The occupation of 4π in HCaF from energy bounds alone

HCaF is linear, in the order H–Ca–F along z. It has Ca–H = 2.07 Å and Ca–F = 1.97 Å. Ĥ is the Coulomb Hamiltonian of 8 electrons (22 more are frozen) in 8 orbitals: 8σ² 3π⁴ 9σ² of Hartree–Fock (RHF) in cc-pVDZ, and the 4 virtual combinations closest to the ANO-RCC-MB space. Its rounded integrals define a finite-basis problem, not the continuum one. Energies are in mEh, with totals counted from E(RHF) = −776.832 Eh. The Fock levels are 8σ −539 (97% on F), 3π −526 (99% on F), 9σ −328 (65% on H), 4π 72 (99% on Ca), 10σ 96 (90% on Ca) and 11σ 297 (72% on Ca). Percentages are uncertified weights of orbitals on atoms and, below, of vectors in excitations i → a of the RHF determinant (only the largest are listed).

ψ is the lowest of 492 ¹A₁ states (in C₂v), and A is the occupation of 4π, the number of electrons in that shell. Operators are projected on these states. Enclose ⟨A⟩ in ψ from the concavity of the lowest energy of Ĥ + λA, using a sharp floor under the second level and these trial states, found anew at each λ in fixed orbitals: configuration interaction with at most a given number of unpaired electrons, the seniority. Bounds are rounded outwards. Widths are taken from the printed bounds; other table entries, intermediate steps and diagnostics use unrounded values.

As exceptions, the worked example's bounds on ⟨A⟩, its δ, each λ* and ratios quoted in the text come from the printed numbers. The Ritz bound U is rounded up, and Temple's L down.

The RHF value is 0. A's spectrum lies between A₋ = 0 and A₊ = 4. With ψ as a trial state, the lowest ¹A₁ level of Ĥ + λA obeys E₀(λ) ≤ E₀(0) + λ⟨A⟩. So ⟨A⟩ is enclosed by a Ritz bound U ≥ E₀(0) and Temple's L = E − σ²/(β − E) ≤ E₀(±λ), where E and σ are a trial state's mean energy and spread. β is the second level (at λ = 0, 90% 9σ → 10σ) rounded down, and is proved by an untimed Cholesky factorization after lifting the lowest state. λ is in mEh.

Seniority 4 (398 functions) has U = −12.4371. At λ = 200, L = −12.25969 − 3.7814²/(227 + 12.25969) ≈ −12.3195, so ⟨A⟩ ≥ (−12.3195 + 12.4371)/200 ≈ 0.0005. At λ = −100, L = −12.58967 − 5.0080²/(224 + 12.58967) ≈ −12.6957, so ⟨A⟩ ≤ (−12.4371 + 12.6957)/100 ≈ 0.0026.
λ | E | σ | β | L | ⟨A⟩
−500 | −480.1265 | 7.15 | −476 | −492.5081 | ≤ 0.9602
−200 | −12.8546 | 5.97 | 146 | −13.0789 | ≤ 0.0033
−100 | −12.5897 | 5.01 | 224 | −12.6957 | ≤ 0.0026
−50 | −12.5048 | 4.70 | 225 | −12.5977 | ≤ 0.0033
−20 | −12.4625 | 4.54 | 225 | −12.5494 | ≤ 0.0057
0 | −12.4371 | 4.45 | 226 | −12.5200 | –
50 | −12.3814 | 4.24 | 226 | −12.4568 | ≥ −0.0004
100 | −12.3346 | 4.06 | 226 | −12.4039 | ≥ 0.0003
200 | −12.2597 | 3.78 | 227 | −12.3195 | ≥ 0.0005
500 | −12.1187 | 3.25 | 228 | −12.1627 | ≥ 0.0005
1000 | −12.0001 | 2.81 | 228 | −12.0330 | ≥ 0.0004

Summed over excited states, the uncertified curvature −E₀″(0) is χ = 2×0.0171²/403 (86% 3π → 4π) + 2×0.0172²/799 (69% 9σ² → 4π²) + 2×0.0164²/1335 (50% 3π² 9σ → 4π² 10σ) + 2×0.0192²/1424 (58% 3π² → 4π²) + … ≈ 4.96×10⁻⁶. If the uncertainty δ = U − L(0) = 0.0829 and χ stayed constant, ±λ would give a width of 2δ/λ + χλ, which is least, 0.0018, at λ* = √(0.1658/(4.96×10⁻⁶)) ≈ 180. Of the actual 0.0021, rounding aside, about 58% comes from the errors of L, 33% from curvature and the rest from the error of U. Upper bounds E cannot replace L: doing so at λ = ±10 would claim [0.001198, 0.001246], and miss the true 0.001257.

For each trial space, trying round λ in a range set by λ*, the excitation gap and A's spread, and with the width in units of 0.00126, the distance from RHF's 0 to the uncertified true 0.00126:
trial | dimension | ms each | δ | λ* | best λ tried | lower | upper | width
RHF | 1 | <0.1 | 39 | 4000 | 5000, −200 | A₋ | 0.30 | 240
seniority 0 | 70 | 0.7 | 24 | 3100 | 5000, −200 | A₋ | 0.19 | 150
seniority 2 | 230 | 3 | 2.4 | 980 | 5000, −200 | A₋ | 0.021 | 17
seniority 4 | 398 | 9 | 0.083 | 180 | 200, −100 | 0.0005 | 0.0026 | 1.7
seniority 6 | 478 | 14 | 0.0020 | 28 | ±20 | 0.00111 | 0.00142 | 0.25

From seniority 4 to seniority 6, δ shrinks 42-fold and the width 6.8-fold. The largest changes of occupation from RHF are 9σ −0.037, 10σ +0.016 and 11σ +0.022 (uncertified).

Varying Ca–F, with new orbitals, seniority 6 gives:
Ca–F | RHF value | β − U | δ | λ | lower | upper
1.70 Å | 0 | 223 | 0.0017 | 50, −20 | 0.00082 | 0.00107
1.97 Å | 0 | 238 | 0.0020 | ±20 | 0.00111 | 0.00142
2.30 Å | 0 | 242 | 0.0019 | ±20 | 0.00174 | 0.00210
2.70 Å | 0 | 230 | 0.0021 | ±20 | 0.00255 | 0.00304
3.20 Å | 0 | 167 | 0.0060 | ±20 | 0.0029 | 0.0040

So ⟨A⟩ rises at each step up to 2.70 Å.